Blume–Capel model on the square bilayer, with J₁, J₁′, J₂ and D

The infinite square bilayer consists of the integer points (x, y, z) with z = 0 or 1, with metric R² = x² + y² + z². Each site has a spin S = 0 or ±1, and H = Σ J SᵢSⱼ + Σ D Sᵢ², counting each pair once, with couplings labelled by symmetry class.

class | R² | example | pairs per site
1 | 1 | (0,0,0) to (1,0,0), Δz = 0 | 2
1′ | 1 | (0,0,0) to (0,0,1), Δz = ±1 | 1/2
2 | 2 | (0,0,0) to (1,0,1), Δz = ±1 | 2

Bound the ground-state energy per site, E₀, for (J₁, J₁′, J₂, D) = (1, −1, −1, 2), (−3, 1, −1, 1) and (3, 1, 1, 2).

With spatial averages Q = ⟨S²⟩ and C = ⟨SᵢSⱼ⟩, the energy per site is E = 2J₁C₁ + (1/2)J₁′C₁′ + 2J₂C₂ + DQ. An inequality that holds in every state of a small cluster can be averaged over all the cluster's symmetry images. That makes it a linear constraint on these moments in any configuration, periodic or not. Below, a, b, c, … are the values on a cluster's sites, in order, and brackets give the classes of their pairs. Each step adds a constraint that the last optimum violates, and minimizes E again. The steps were picked from a wider search, with the final certificate known.

For (1, −1, −1, 2), E = 2Q + 2C₁ − (1/2)C₁′ − 2C₂. Term by term, E ≥ −9/2 at the moments (Q, C₁, C₁′, C₂) = (0, −1, 1, 1).
On the pair a (0,0,0), b (1,0,1) [in class 2], the integer N = a−b has ⟨N⟩ = 0 and ⟨N²⟩ = 2Q − 2C₂, so N(N−1) ≥ 0 gives L₁ = Q − C₂ ≥ 0. It was −1 at the last optimum; now linear programming gives E ≥ −5/2 at (0, −1, 1, 0).
On (0,0,0), (0,0,1) [in class 1′], (a−b)(a−b−1) ≥ 0 gives L₂ = Q − C₁′ ≥ 0. It was −1, but (1, −1, 1, 1) still reaches −5/2.
On the right triangle a (0,0,0), b (1,0,0), c (0,0,1) [ab in class 1; ac in 1′; bc in 2], (a+2b−3c)(a+2b−3c−1) ≥ 0 gives L₃ = 7Q + 2C₁ − 3C₁′ − 6C₂ ≥ 0. It was −4; now E ≥ −11/6 at (1, −1, −1/3, 1).
On the sites of L₃, ab − ac − bc ≥ −1 in all 3³ states, so L₄ = 1 + C₁ − C₁′ − C₂ ≥ 0. It was −2/3; now E ≥ −7/4 at (1/2, −1, −1/2, 1/2).
On (0,0,0), (1,0,0) [in class 1], a² + b² + 2ab ≥ 0 in all 3² states, so L₅ = Q + C₁ ≥ 0. It was −1/2; now E ≥ −3/2 at (1, −1, −1, 1).
The certificate is E + 3/2 = (3/2)L₁ + (1/2)L₄ + (1/2)L₅ + (1 + C₁), in which no term is negative. From above, a search of periodic cells suggests S = −1 where x + y + z ≡ 0 mod 2; otherwise S = +1 (4-site cell). Per cell SᵢSⱼ sums to −8 over 8, −2 over 2 and 8 over 8 pairs, which matches the optimum, so E₀ = −3/2.
Relative to the ordering energy (a uniformly random configuration’s energy minus this one’s), 4/3 + 3/2 = 17/6, the gap went 106%, 35%, 35%, 12%, 8.8%, 0, and dropping one constraint reopens it to 4.4% (L₁), 12% (L₄) or 8.8% (L₅). For general couplings the multipliers are (J₁′ − 4J₂)/2 on L₁, −J₁′/2 on L₄, (4J₂ + 2D − J₁′)/2 on L₅ and 2J₁ + J₁′ − 2J₂ − D on (1 + C₁). Varying D alone, the proof holds for 3/2 ≤ D ≤ 3.

For (−3, 1, −1, 1), E = Q − 6C₁ + (1/2)C₁′ − 2C₂. With L₁ to L₅, E ≥ −15/2 at (1, 1, −1, 1).
On the sites of L₃, (a−2b+c)(a−2b+c−1) ≥ 0 gives L₆ = 3Q − 2C₁ + C₁′ − 2C₂ ≥ 0. It was −2; now E ≥ −13/2 at (1, 1, 1, 1).
The certificate is E + 13/2 = (1/2)L₆ + (1/2)(1 − Q) + 5(1 − C₁) + (1 − C₂). Take S = −1 everywhere. Per cell SᵢSⱼ sums to 4 over 4, 1 over 1 and 4 over 4 pairs, which matches the optimum, so E₀ = −13/2.
Relative to the ordering energy, 2/3 + 13/2 = 43/6, the gap went 14%, 0, and dropping one constraint reopens it to 14% (L₆). For general couplings the multipliers are J₁′/2 on L₆, (3J₁′ − 2D)/2 on (1 − Q), −2J₁ − J₁′ on (1 − C₁) and −J₁′ − 2J₂ on (1 − C₂). Varying D alone, the proof holds for D ≤ 3/2.

For (3, 1, 1, 2), E = 2Q + 6C₁ + (1/2)C₁′ + 2C₂. With L₁ to L₆, E ≥ −13/2 at (1, −1, −1, −1).
On the sites of L₃, ab + ac + bc ≥ −1 in all 3³ states, so L₇ = 1 + C₁ + C₁′ + C₂ ≥ 0. It was −2; now E ≥ −11/2 at (1, −1, 1, −1).
The certificate is E + 11/2 = (3/2)L₂ + (1/2)L₅ + 2L₇ + (7/2)(1 + C₁). Take S = −1 where x + y ≡ 0 mod 2; otherwise S = +1 (4-site cell). Per cell SᵢSⱼ sums to −8 over 8, 2 over 2 and −8 over 8 pairs, which matches the optimum, so E₀ = −11/2.
Relative to the ordering energy, 4/3 + 11/2 = 41/6, the gap went 15%, 0, and dropping one constraint reopens it to 5.9% (L₅) or 15% (L₇). Dropping just L₂ costs nothing. As Q = 1 + L₅ − (1 + C₁), and Q ≤ 1 always, any configuration within ε of E₀ has 1 − (2/7)ε ≤ Q ≤ 1.

The searches whose results were kept took 0.01 s, with candidate clusters and inequalities already listed.